Is the CCSD density matrix that of any state? HPB⁻ with B–P at 2.6 Å, (10e, 9o)

The model geometry is Cs, with these bond lengths in Å: B–P 1.79; P–H 1.49. Angle: H–P–B 57°. From there B–P is set to 2.6 Å, the pieces moving rigidly. H is the Coulomb Hamiltonian of 10 electrons in the 9 natural orbitals of a ¹A′ CASSCF/cc-pVDZ solution, with 6 inner orbitals (5 a′, 1 a″) kept full. This finite model is defined by its integrals in double precision, and its lower bounds say nothing about the continuum.

Orbitals (Cs labels; main atomic weights):
1 (a′): P 3s
2 (a′): σ(P–H); P 3p 49%, H 1s 41%
3 (a′): σ(B–P); B 2s 79%, P 3p 19%
4 (a′): σ(B–P); P 3p 48%, B 2p 38%
5 (a″): π(B–P); P 3p 74%, B 2p 24%
6 (a″): π*(B–P); B 2p 73%, P 3p 26%
7 (a′): σ*(B–P); B 2p 59%, P 3p 33%
8 (a′): B 2p
9 (a′): σ*(P–H); H 1s 45%, P 3p 44%

The determinant Φ with occupations |222220000⟩ lies at −365.7945 hartree. E is H's lowest singlet eigenvalue, in millihartree (mEh) from there, and −E will be called the correlation energy. Which positivity conditions do the CCSD moments break, and does that take the CCSD energy below E?

Energy bounds are rounded outwards (lower ones down, upper ones up), and the Hartree–Fock, MP2, CCSD and CCSD(T) energies towards E. The bounds' gaps, and the percentages that follow, come from the printed numbers.

⟨H⟩ is linear in the one- and two-electron density matrices (the moments), so its minimum under conditions that every state obeys is a lower bound, here certified in interval arithmetic. The minimizing moments are called the optimum. With annihilators a, occupations n = a†a and their total N, ⟨B†B⟩ ≥ 0 for any linear combination B of monomials aa (D), a†a† (Q) or a†a (G). For aaa (T1) or a†aa (T2), the three-electron terms cancel in ⟨B†B + BB†⟩ ≥ 0. The moments are spin-invariant, and obey the sum rules ⟨X(N − 10)⟩ = ⟨XS_z⟩ = 0 for X = 1 or a†a.

Full CI (2,744 ¹A′ functions) gives a state Ψ with the leading weights |222220000⟩ 0.826, |222202000⟩ 0.035, |222111100⟩ 0.033, |222020200⟩ 0.015, |220220020⟩ 0.0093, |221120020⟩ 0.0086. Ψ proves E ≤ −122.15 and is numerically exact, so a lower bound's gap to that is its own slack. MP2, CCSD (iterated from the CISD amplitudes) and CCSD(T) are floating-point values for the same H, on the restricted Hartree–Fock solution that Φ relaxes to. Its HOMO–LUMO gap is 0.32 hartree. In mEh from Φ, it lies at −7.90, MP2 at −82.46, CCSD at −113.40 and CCSD(T) at −120.49.

The CCSD moments are symmetrized matrix elements between its left (Λ) and right states. They obey the sum rules and give its energy, but since the two states differ, squares need not be positive. Like the optima, they are uncertified. In this selection, n with no arrow counts both spins, and S is an orbital's spin.
rounded mean of | Ψ | CCSD | DQG+T1+T2 | DQG
n₁ | 1.994 | 1.995 | 1.993 | 1.988
n₂ | 1.960 | 1.966 | 1.958 | 1.947
n₃ | 1.926 | 1.930 | 1.921 | 1.895
n₄ | 1.887 | 1.895 | 1.871 | 1.845
n₅ | 1.859 | 1.928 | 1.847 | 1.819
n₆ | 0.157 | 0.088 | 0.170 | 0.204
n₇ | 0.115 | 0.105 | 0.129 | 0.146
n₈ | 0.068 | 0.061 | 0.073 | 0.105
n₉ | 0.034 | 0.033 | 0.036 | 0.051
a†₆↑a†₆↓a₅↓a₅↑ | −0.183 | −0.131 | −0.181 | −0.200
a†₇↑a†₇↓a₄↓a₄↑ | −0.126 | −0.137 | −0.134 | −0.134
a†₈↑a†₈↓a₃↓a₃↑ | −0.103 | −0.103 | −0.101 | −0.096
S₅·S₆ | −0.031 | −0.021 | −0.033 | −0.023
S₄·S₇ | −0.029 | −0.021 | −0.028 | −0.032

An eigenvalue is the least value of a condition's mean square over B with coefficients of norm 1. For the CCSD moments:
condition | eigenvalue | its operator B
D | −0.0011 | 0.80 a₆↓a₆↑ − 0.50 a₈↓a₈↑ − 0.28 a₇↓a₇↑ + 0.10 a₅↓a₅↑ + …
Q | −0.0014 | 0.97 a†₅↑a†₅↓ − 0.15 a†₃↑a†₃↓ + 0.12 a†₆↑a†₆↓ + …
G | −0.0028 | 0.59 a†₅↑a₆↑ + 0.59 a†₅↓a₆↓ + 0.32 a†₄↑a₇↑ + 0.32 a†₄↓a₇↓ + 0.13 a†₄↑a₈↑ + …
T1 | −0.00071 | 0.55 a₇↑a₆↓a₅↑ + 0.48 a₆↓a₆↑a₄↑ − 0.40 a₇↑a₆↑a₅↓ − 0.24 a₆↓a₆↑a₃↑ − 0.22 a₆↓a₆↑a₁↑ + …
T2 | −0.0037 | 0.34 n₇↑a₄↑ + 0.33 a†₅↑a₆↑a₄↑ + 0.27 a†₅↓a₆↓a₄↑ − 0.24 a†₆↑a₇↑a₅↑ + 0.21 n₇↓a₄↑ + …

CCSD violates D, for example on orbitals 4 [σ(B–P)], 5 [π(B–P)], 6 [π*(B–P)] and 7 [σ*(B–P)]. Take B₁ = a₅↑a₄↑ and B₂ = a₇↑a₆↑.
rounded mean of | Ψ | CCSD
B₁†B₁ = n₄↑n₅↑ | 0.8838 | 0.9151
B₂†B₂ = n₆↑n₇↑ | 0.0119 | 0.0035
B₁†B₂ = a†₄↑a†₅↑a₇↑a₆↑ | −0.0691 | −0.0591
In the last column the cross term's size exceeds the Cauchy–Schwarz limit √(0.9151×0.0035) = 0.0566. For B = B₁ + 14B₂, ⟨B†B⟩ = 0.9151 + 196×0.0035 − 28×0.0591 = −0.0537, against 1.2814 in Ψ.

CCSD violates Q, for example on orbitals 5 [π(B–P)] and 6 [π*(B–P)]. Take B₁ = a†₆↑a†₆↓ and B₂ = a†₅↑a†₅↓.
rounded mean of | Ψ | CCSD
B₁†B₁ = (1−n₆↑)(1−n₆↓) = 1 − n₆↑ − n₆↓ + n₆↑n₆↓ | 0.8958 | 0.9380
B₂†B₂ = (1−n₅↑)(1−n₅↓) = 1 − n₅↑ − n₅↓ + n₅↑n₅↓ | 0.0452 | 0.0176
B₁†B₂ = a₆↓a₆↑a†₅↑a†₅↓ = a†₅↑a†₅↓a₆↓a₆↑ | −0.1833 | −0.1309
In the last column the cross term's size exceeds the Cauchy–Schwarz limit √(0.9380×0.0176) = 0.1285. For B = B₁ + 7B₂, ⟨B†B⟩ = 0.9380 + 49×0.0176 − 14×0.1309 = −0.0322, against 0.5444 in Ψ.

CCSD violates G, for example on orbitals 4 [σ(B–P)], 5 [π(B–P)], 6 [π*(B–P)] and 7 [σ*(B–P)]. Take B₁ = a†₆↑a₅↓, B₂ = a†₄↑a₇↓ and B₃ = a†₅↑a₆↓.
rounded mean of | Ψ | CCSD
B₁†B₁ = n₅↓(1−n₆↑) = n₅↓ − n₅↓n₆↑ | 0.8977 | 0.9396
B₂†B₂ = (1−n₄↑)n₇↓ = n₇↓ − n₄↑n₇↓ | 0.0233 | 0.0247
B₃†B₃ = (1−n₅↑)n₆↓ = n₆↓ − n₅↑n₆↓ | 0.0470 | 0.0192
B₁†B₂ = a†₅↓a₆↑a†₄↑a₇↓ = −a†₄↑a†₅↓a₇↓a₆↑ | −0.0306 | −0.0340
B₁†B₃ = a†₅↓a₆↑a†₅↑a₆↓ = −a†₅↑a†₅↓a₆↓a₆↑ | 0.1833 | 0.1309
B₂†B₃ = a†₇↓a₄↑a†₅↑a₆↓ = −a†₅↑a†₇↓a₆↓a₄↑ | −0.0117 | −0.0113
For B = B₁ − 2B₂ − 7B₃, the last column gives ⟨B†B⟩ = 0.9396 + 4×0.0247 + 49×0.0192 + 4×0.0340 − 14×0.1309 − 28×0.0113 = −0.0338, against 0.5225 in Ψ.

The lower bounds L are:
conditions | L | gap over −E | seconds
DQ | −1628.95 | 1234% | 0.7
DQG | −148.22 | 21% | 0.8
DQG+T1 | −136.17 | 11% | 1.7
DQG+T1+T2 | −124.85 | 2.2% | 21
Each comes with an identity ⟨H⟩ − L = a sum of squares, which holds for any moments that obey the sum rules. Split by condition, the certificates found give, in mEh:
certificate | moments | D | Q | G | T1 | T2 | rounding | ⟨H⟩ − L
DQ | Ψ | 101.77 | 1405.02 | – | – | – | 0.01 | 1506.80
DQ | CCSD | 102.75 | 1412.80 | – | – | – | 0.00 | 1515.55
DQG | Ψ | 1.20 | 5.73 | 19.14 | – | – | 0.00 | 26.07
DQG | CCSD | 1.20 | 7.31 | 26.31 | – | – | 0.00 | 34.82
DQG+T1 | Ψ | 0.12 | 2.37 | 6.17 | 5.35 | – | 0.01 | 14.02
DQG+T1 | CCSD | 0.24 | 3.62 | 13.63 | 5.27 | – | 0.01 | 22.77
DQG+T1+T2 | Ψ | 0.03 | 0.12 | 0.39 | 0.00 | 2.17 | −0.01 | 2.70
DQG+T1+T2 | CCSD | 0.07 | 0.57 | 1.40 | 0.00 | 9.42 | −0.01 | 11.45

CCSD is at least 8.75 mEh above E (about 7.2% of −E), although no state has its moments. CCSD(T) is at least 1.66 mEh above E (about 1.4% of −E). MP2 is at least 39.69 mEh above E (about 32% of −E).